Frustrated array of π junctions at offset charge 1/2 on the hyperkagome lattice: moment bootstrap

On the infinite hyperkagome lattice (corner-sharing triangles in three dimensions), each site has a phase θ and an integer charge n = −i∂/∂θ. A site has 4 neighbours. With ν = n − 1/2 and θ_ij = θ_i − θ_j,
H = ½ Σ ν_i² + (1/3) Σ_⟨ij⟩ cos θ_ij.
Bound the ground-state energy per site, e.

Bounds and proved ranges are rounded outwards (lower ends down, upper ends up). Gaps come from the rounded bounds.

A first lower bound is an uncertainty relation. Let C + iS = −(1/3) Σ_j exp i(θ − θ_j) around a site, so that C² + S² ≤ 16/9. For A = ν − i(1/2)S, A†A ≥ 0 reads ν² ≥ ½C − ¼S². A site's energy is at least ½ν² − ½C ≥ (1/8)C² − ¼C − 2/9, so e ≥ −25/72. Using instead ν² ≥ 1/4 and C ≤ 4/3 gives −13/24.

Trial states give the upper bounds 0.012 from a mean-field product with ⟨n⟩ = 0.50 and |⟨exp iθ⟩| = 0.65; 0.003 from a product of clusters of 4 sites.

The bootstrap works with the moments of a large periodic lattice's ground state, which stays a ground state when averaged over the space group, complex conjugation, the global phase and (θ, ν) → (−θ, −ν). Let 1 be a neighbour of site 0, with a prime for another such neighbour, and average over the choices. Products are Weyl-ordered. Then
e = ½⟨ν²⟩ + (2/3)⟨cos(θ₀ − θ₁)⟩.
Minimizing this under constraints that the ground state obeys gives a lower bound. For any operators O, the matrix ⟨O†O′⟩ is positive (positivity), and ⟨[H, O]⟩ = 0 (stationarity). As no O can lower the energy, the matrix G(O, O′) = ½⟨O†[H, O′] + O′†[H, O]⟩ is positive too (stability). For example,
⟨[H, ν₀ exp i(θ₀ − θ₁)]⟩ = 1/6 + ½⟨cos(θ₁ − θ₁′)⟩ − ⟨ν₀ν₁ cos(θ₀ − θ₁)⟩ + ⟨ν₀² cos(θ₀ − θ₁)⟩ − (1/6)⟨cos(2θ₀ − 2θ₁)⟩ − ½⟨cos(2θ₀ − θ₁ − θ₁′)⟩ = 0
G(ν, ν) = −(2/3)⟨cos(θ₀ − θ₁)⟩
G(exp(iθ), exp(iθ)) = 1/2
G(ν exp(iθ), ν exp(iθ)) = 1/8 + (3/2)⟨ν²⟩ − (2/3)⟨cos(θ₀ − θ₁)⟩
G(exp(iθ), ν exp(iθ)) = 1/4 + ⟨ν²⟩

The first rung is positivity for the operators 1, ν₀, and ν_j and exp ±iθ_0j for the 4 neighbours j of site 0. Later rungs add stationarity and stability, which grow with the moments in use, and these groups of operators (not counting any that the first rung has):
phases (29 operators): exp iθ within three steps
far (28 operators): ν and exp iθ_ij on bonds with an end within one step
two-step (28 operators): exp iθ_ik for two-step paths ijk that contain site 0
doubles (44 operators): exp 2iθ_ij on bonds at site 0, and exp ±i(θ_ji + θ_jk) for paths ijk that contain site 0
kicks (26 operators): exp iθ_i times 1, ν_i, ν_j or exp iθ_ij on the same bonds
currents (16 operators): ν_i exp ±iθ_ij there
integers: ⟨O†N(N − 1)O′⟩ is positive for phase factors O, as N = n₀ or n₀ + n_j is a whole number
Each dual certificate is checked in interval arithmetic. Its residual is controlled by a priori bounds from ⟨ν²⟩ ≤ 1.6, which holds because e is at most the energy of n = 0.

Each row keeps the earlier constraints. Where there was a choice, the first column shows the gap that each candidate would leave, and the best was taken. Gaps to 0.003 are relative to the best trial state's gain over the state n = 0, which is 1/8 − 0.003 = 0.122.
gap if added | added | moments | largest matrix | e ≥ | gap | seconds (other candidates excluded)
– | first rung | 11 | 14 | −0.149 | 125% | 0.01
phases 125%, far 120%, two-step 108%, doubles 97%, kicks 92%, currents 92%, integers 106%, stationarity 125%, stability 125% | kicks | 33 | 26 | −0.109 | 92% | 0.02
phases 91%, far 90%, two-step 90%, doubles 88%, currents 92%, integers 70%, stationarity 91%, stability 92% | integers | 66 | 26 | −0.082 | 70% | 0.04
phases 66%, far 65%, two-step 66%, doubles 64%, currents 66%, stationarity 66%, stability 70% | doubles | 161 | 58 | −0.075 | 64% | 0.1
phases 63%, far 62%, two-step 61%, currents 53%, stationarity 62%, stability 59% | currents | 164 | 74 | −0.062 | 53% | 0.1
phases 52%, far 48%, two-step 48%, stationarity 52%, stability 52% | two-step | 374 | 102 | −0.055 | 48% | 0.3
phases 48%, far 46%, stationarity 44%, stability 44% | stability | 470 | 102 | −0.051 | 44% | 0.9
phases 44%, far 43%, stationarity 43% | far | 709 | 126 | −0.049 | 43% | 2
phases 43%, stationarity 42% | stationarity | 709 | 126 | −0.048 | 42% | 2
– | phases | 908 | 126 | −0.048 | 42% | 3
The last rung has 87 stationarity equations. Its gap is 75% without integers, 51% without currents, 46% without doubles, 43% without stability, 43% without far, 43% without two-step, 43% without stationarity and still 42% without kicks or without phases.

Some optimal moments of the first and last rungs follow. They are uncertified, and quantities at an optimum use their unrounded values. Extremizing a moment on the last rung, with the energy held below the best trial state's, proves a range for it. A dash marks a first-rung moment that isn't in e.
moment | first rung | last rung | proved range
⟨ν²⟩ | 0.12 | 0.28 | 0.26 to 0.42
⟨cos(θ₀ − θ₁)⟩ | −0.31 | −0.28 | −0.31 to −0.19
⟨ν₀ν₁⟩ | – | −0.06 | −0.15 to 0.16
⟨cos(2θ₀ − 2θ₁)⟩ | – | −0.06 | −0.10 to 0.15
At the last optimum, G(exp(iθ), ν exp(iθ))² ≤ G(exp(iθ), exp(iθ)) G(ν exp(iθ), ν exp(iθ)) reads 0.532² ≤ 0.500 × 0.737. In all, −0.048 ≤ e ≤ 0.003.

With kicks, integers, doubles, currents and two-step added, at other Josephson couplings:
factor | e ≥ | trial state's e | ⟨ν²⟩
1/4 | 0.084 | 0.101 | 0.249 to 0.304
1/2 | 0.041 | 0.072 | 0.24 to 0.37
2 | −0.263 | −0.173 | 0.24 to 0.70
4 | −0.72 | −0.60 | 0.26 to 1.03